Choosing moments to bound the energy of a C₁₀H₁₀ non-Kekulé diradical with one hexagon in the Pariser–Parr–Pople model

The molecule is C₁₀H₁₀, with the SMILES [CH2]C1=CC(=C)C=C([CH2])C1=C. Its 10 carbons, numbered in that order, have one π orbital each, and the 10 bonds are 1–2–3–4–5, 6–7–8, 9–10, 2–9, 4–6 and 7–9. The Hamiltonian is H = −t Σ hᵢⱼ + U Σ nᵢ↑nᵢ↓ + Σ Vᵢⱼ(nᵢ − 1)(nⱼ − 1), where hᵢⱼ = Σσ (c†ᵢσ cⱼσ + h.c.) hops along a bond. Here t = 2.4 eV and U = 8 eV. The geometry is idealized as flat, with bonds of 1.4 Å, regular rings and radial bonds from the rings. The last sum has each pair of atoms once. At r Å apart, Vᵢⱼ is the screened form U/(2√(1 + 0.6117r²)) rounded to 0.01 eV, which at the shortest distances gives 2.70 eV at 1.40 Å, 1.87 eV at 2.42 Å and 1.66 eV at 2.80 Å.

E₀ is the lowest energy of this finite lattice model with 10 π electrons. Which of 11 families of constraints raise a lower bound on it most cheaply?

Bounds are rounded outwards (lower ones down, upper ones up), and in the table of candidates, shares between 1.5% and 2% are rounded down. Unless stated otherwise, gaps and percentages come from the printed numbers.

The Hückel levels are ±5.537, ±3.685, ±3.394, ±1.355 and 0 (twice) eV, so 10 free electrons leave an open shell, with two in the two orbitals at 0 eV, at a total of −27.94 eV. With the interaction, the best determinant found, with Sᶻ = 1, gives E₀ ≤ −16.4847 eV, and a Lanczos vector of spin 1 over 63,504 determinants gives E₀ ≤ −17.8169 eV. Their difference, 1.3322 eV, serves as the correlation energy.

A ground state makes the matrix ⟨A†B⟩ positive semidefinite for A, B in any list of operators, and has ⟨A†(Σnᵢ − 10)⟩ = 0, so the least ⟨H⟩ under these conditions is a lower bound. The first list has 1, cᵢσ, nᵢ, nᵢ↑nᵢ↓, cᵢ↑cᵢ↓, the spins Sᵢ and their adjoints. Averaging over spin rotations, particle–hole conjugation and the symmetry (1↔8, 2↔7, 3↔6) leaves 129 unknown moments, and the bound is −27.9434 eV, which up to rounding is no better than dropping the interaction. No state has the optimal moments found. They make atom 9 empty, single and double with probabilities p₀ = 0.000, p₁ = 1.000 and p₂ = 0.000, for which Cauchy–Schwarz limits √(⟨h₂₉⟩² + ⟨h₇₉⟩² + ⟨h₉,₁₀⟩²) to √(8p₁)(√p₀ + √p₂) = 0.00, yet they have √(0.752² + 0.752² + 1.685²) = 1.99.

At atom 2 the equations of motion are
  [c₂↑, H] = −2.4c₁↑ − 2.4c₃↑ − 2.4c₉↑ + 8n₂↓c₂↑ + φc₂↑,
  [n₂↓c₂↑, H] = 8n₂↓c₂↑ + φn₂↓c₂↑ − 2.4(n₂↓c₁↑ − S⁻₂c₁↓ + c†₁↓c₂↑c₂↓) − 2.4(n₂↓c₃↑ − S⁻₂c₃↓ + c†₃↓c₂↑c₂↓) − 2.4(n₂↓c₉↑ − S⁻₂c₉↓ + c†₉↓c₂↑c₂↓),
where φ = 2.7(n₁ − 1) + 2.7(n₃ − 1) + 2.7(n₉ − 1) + 1.87(n₄ − 1) + … is the potential of the other atoms.
They suggest some of these 11 candidates, each taken together with adjoints, spin-rotated images and i ↔ j:
- Hubbard operators: nᵢ↓cᵢ↑ on the 10 atoms
- hops: Σσ c†ᵢσ cⱼσ on the 10 bonds
- spin-flip hops: c†ᵢ↑cⱼ↓ on the 10 bonds
- spin-dressed electrons: Sᶻᵢcⱼ↑ + S⁻ᵢcⱼ↓ on the 10 bonds
- charge-dressed electrons: nᵢcⱼ↑ on the 10 bonds
- spin-3/2 operators: S⁺ᵢcⱼ↓ on the 10 bonds
- spin twists: Sᵢ×Sⱼ on the 10 bonds
- distant spin dressings: Sᶻᵢcₖ↑ + S⁻ᵢcₖ↓ on the 14 pairs i, k two bonds apart
- distant pairs: cᵢσ cₖσ′ on the 14 pairs i, k two bonds apart
- three-site operators: the spin-½ parts of c†cc, one factor per atom, on the 14 connected triples
- three-site density matrices: ρ ⪰ 0 on the 14 connected triples

Each round tries every candidate left. The table gives the share of the remaining gap that it closes, and in brackets the moments that it adds. Of those that close at least 2% and a third of the round's largest share, the best per added moment is kept. A row ends when its family is kept. We stop after six rounds. Figures for sets whose bounds aren't printed use unrounded values.

candidate | round 1 | round 2 | round 3 | round 4 | round 5 | round 6
Hubbard operators | 75% (37)
hops | 42% (92) | 11% (92) | 28% (92)
spin-flip hops | 3% (50) | 0% (50) | 1.7% (50) | 24% (34)
spin-dressed electrons | 0% (88) | 40% (124)
charge-dressed electrons | 53% (88) | 31% (124) | 38% (188) | 24% (180) | 23% (180) | 15% (152)
spin-3/2 operators | 0% (60) | 0% (54) | 6% (32) | 10% (32) | 1% (32) | 0.1% (32)
spin twists | 0% (25) | 0% (25) | 1.6% (25) | 4% (25) | 3% (57) | 0% (49)
distant spin dressings | 0% (138) | 29% (190) | 15% (302) | 25% (288) | 16% (288) | 15% (288)
distant pairs | 0% (172) | 0% (158) | 5% (158) | 19% (140) | 1% (130) | 0% (130)
three-site operators | 0% (699) | 8% (851) | 19% (1143) | 55% (1081) | 41% (1049) | 29% (1021)
three-site density matrices | 59% (268) | 24% (248) | 37% (212) | 47% (182) | 31% (182)

round | added | moments | largest block | seconds for the kept set | E₀ ≥ | gap/correlation energy
1 | Hubbard operators | 166 | 14 | 0.1 | −20.3065 | 187%
2 | spin-dressed electrons | 290 | 26 | 0.3 | −19.3149 | 112%
3 | hops | 382 | 26 | 0.3 | −18.8974 | 81%
4 | spin-flip hops | 416 | 26 | 0.3 | −18.6400 | 62%
5 | three-site density matrices | 598 | 26 | 1.3 | −18.3889 | 43%
6 | charge-dressed electrons | 750 | 38 | 1.6 | −18.3029 | 36%

The spin-dressed electrons work together with the Hubbard operators: they raise the bound by under 0.001 eV in round 1, but by 0.9916 eV in round 2. Once the Hubbard operators are in, the gain from three-site density matrices falls from 5.943 eV to 0.606 eV. Leaving one family out of the final set multiplies its gap by 1.43 (Hubbard operators), 2.5 (spin-dressed electrons), 1.42 (hops), 1.00 (spin-flip hops), 1.31 (three-site density matrices) and 1.18 (charge-dressed electrons).

Here are some uncertified moments of the optima found, beside the symmetry-averaged trial state's. Spin correlations are left out where the energy needn't fix them yet.

moment | round 1 | round 2 | round 6 | trial state
⟨n₁↑n₁↓⟩ | 0.077 | 0.096 | 0.098 | 0.106
⟨n₂↑n₂↓⟩ | 0.171 | 0.176 | 0.173 | 0.177
⟨n₃↑n₃↓⟩ | 0.115 | 0.134 | 0.134 | 0.138
⟨n₄↑n₄↓⟩ | 0.173 | 0.176 | 0.174 | 0.181
⟨n₅↑n₅↓⟩ | 0.068 | 0.086 | 0.089 | 0.093
⟨h₁₂⟩ | 1.255 | 1.218 | 1.223 | 1.277
⟨h₂₃⟩ | 1.080 | 1.088 | 1.065 | 1.027
⟨h₂₉⟩ | 0.813 | 0.800 | 0.781 | 0.721
⟨h₃₄⟩ | 1.013 | 1.011 | 0.996 | 0.975
⟨h₄₅⟩ | 1.185 | 1.130 | 1.125 | 1.153
⟨S₁·S₂⟩ | – | −0.299 | −0.298 | −0.315
⟨S₂·S₃⟩ | – | −0.240 | −0.217 | −0.200
⟨S₂·S₉⟩ | – | −0.136 | −0.105 | −0.090
⟨S₃·S₄⟩ | – | −0.214 | −0.193 | −0.181

The mean occupations per one-electron orbital, each rounded on its own, are:

level | round 1 | round 2 | round 6 | trial state
−5.537 | 1.979 | 1.958 | 1.953 | 1.951
−3.685 | 1.951 | 1.940 | 1.922 | 1.917
−3.394 | 1.942 | 1.930 | 1.915 | 1.908
−1.355 | 1.723 | 1.782 | 1.770 | 1.759
0.000 | 1.000 | 1.000 | 1.000 | 1.000
1.355 | 0.277 | 0.218 | 0.230 | 0.241
3.394 | 0.058 | 0.070 | 0.085 | 0.092
3.685 | 0.049 | 0.060 | 0.078 | 0.083
5.537 | 0.021 | 0.042 | 0.047 | 0.049

With the multipliers checked in interval arithmetic, the families kept give −18.3029 ≤ E₀ ≤ −17.8169 eV. For the plain Hubbard model on the same graph, in units of t, here is the bracket with the first list and Hubbard operators, and the share of it that one more family closes.

model | Hubbard, U = 1t | Hubbard, U = 2t | Hubbard, U = 4t
E₀ ≤ | −9.544 | −7.835 | −5.431
E₀ ≥ | −9.861 | −8.460 | −6.455
hops | 0% | 0% | 0%
spin-flip hops | 0% | 0% | 0%
spin-dressed electrons | 63% | 62% | 57%
charge-dressed electrons | 13% | 16% | 19%
spin-3/2 operators | 0% | 0% | 0%
spin twists | 0% | 0% | 0%
distant spin dressings | 50% | 43% | 33%
distant pairs | 0% | 0% | 0%
three-site operators | 10% | 12% | 12%
three-site density matrices | 18% | 18% | 20%